Barta's bound for the XY model on an 8-site fragment of the square lattice

For 8 spins 1/2, H = Σ (SᵢˣSⱼˣ + SᵢʸSⱼʸ) over 9 bonds: 1–2, 2–3, 2–5, 3–4, 3–6, 4–7, 5–6, 5–8, 6–7. Bound the lowest energy E with total Sᶻ = 0, and the step from E to the lowest energy with Sᶻ = 1.

Bounds are rounded outwards (lower ones down, upper ones up) unless marked “about”, and the stars' minima are rounded down. Errors and the step's range come from the printed bounds.

Rotating the sublattice {1,3,5,7} by π about z (Marshall) makes every exchange element −1/2, so E ≥ min Hψ/ψ for any ψ > 0 on the 70 configurations with 4 spins down. If a counts antiparallel bonds, ψ = 1 has Hψ/ψ = −0.5a. As a is at most 9 and averages 9×2×4×4/(8×7) = 36/7, −4.5 ≤ E ≤ −2.571.

Take ψ = tᵃ with t = 1.19. Exchanging an antiparallel bond's spins adds −½t^(the change in a) to the diagonal energy. The worst configuration at each a:
a | configurations | down spins of the worst | Hψ/ψ
9 | 2 | {1,3,5,7} | −½(3t⁻² + 2t⁻³ + 4t⁻⁴) ≥ −2.651
7 | 10 | {1,4,5,6} | −½(4 + 2t⁻¹ + t⁻²) ≥ −3.194
6 | 10 | {2,4,5,7} | −½(2t + 4) ≥ −3.190
5 | 26 | {1,5,6,7} | −½(t⁴ + t² + 3) ≥ −3.211
4 | 18 | {2,3,5,6} | −½(2t³ + 2t²) ≥ −3.102
3 | 2 | {1,2,3,4} | −½(2t⁴ + t²) ≥ −2.714
2 | 2 | {3,4,6,7} | −½(2t⁴) ≥ −2.006
So E ≥ −3.211. Raising t worsens the row a = 5, and lowering it a = 7. Numerically, those values of a hold 31% and 32% of the true state's weight.

For comparison, a star of d bonds with Sᶻ = m has its lowest level at −Δ/4 − ½√((d+1)²/4 + (Δ² − 1)m²) if |m| ≤ (d − 1)/2, where Δ = 0 is the zz coupling. Its polarized states, at Δd/4, lie higher. H is the sum of the stars of 1, 2 and 3 bonds around {1,3,5,7}, with the minima −2/4, −½√(1.5² − 1×0.5²) and −4/4, so E ≥ −0.5 − 0.708 − 2×1 = −3.208.

The eigenvector certifies −2.82009 ≤ E ≤ −2.82008. Barta's and Rayleigh's bounds, each optimized, with parameters counted after symmetry and errors relative to that upper end:
  tᵃ (1 parameter): −3.198 (13%) and −2.753 (2.4%)
  a factor per bond (6 parameters): −3.042 (7.9%) and −2.796 (0.85%)
  + pairs at distance 2 (11 parameters): −2.877 (2.0%) and −2.8174 (0.095%)
  + all pairs (12 parameters): −2.874 (1.9%) and −2.8178 (0.081%)
Rayleigh's best t is about 1.205, and at its unrounded value Barta's bound is about −3.28.

With 3 spins down, such functions give [−2.668, −2.63663]. So by them alone the step lies between −2.668 + 2.8178 = 0.1498 and −2.63663 + 2.874 = 0.23737. That sector's eigenvector certifies [−2.63758, −2.63757], and the two eigenvectors narrow the difference to [0.1825, 0.18252].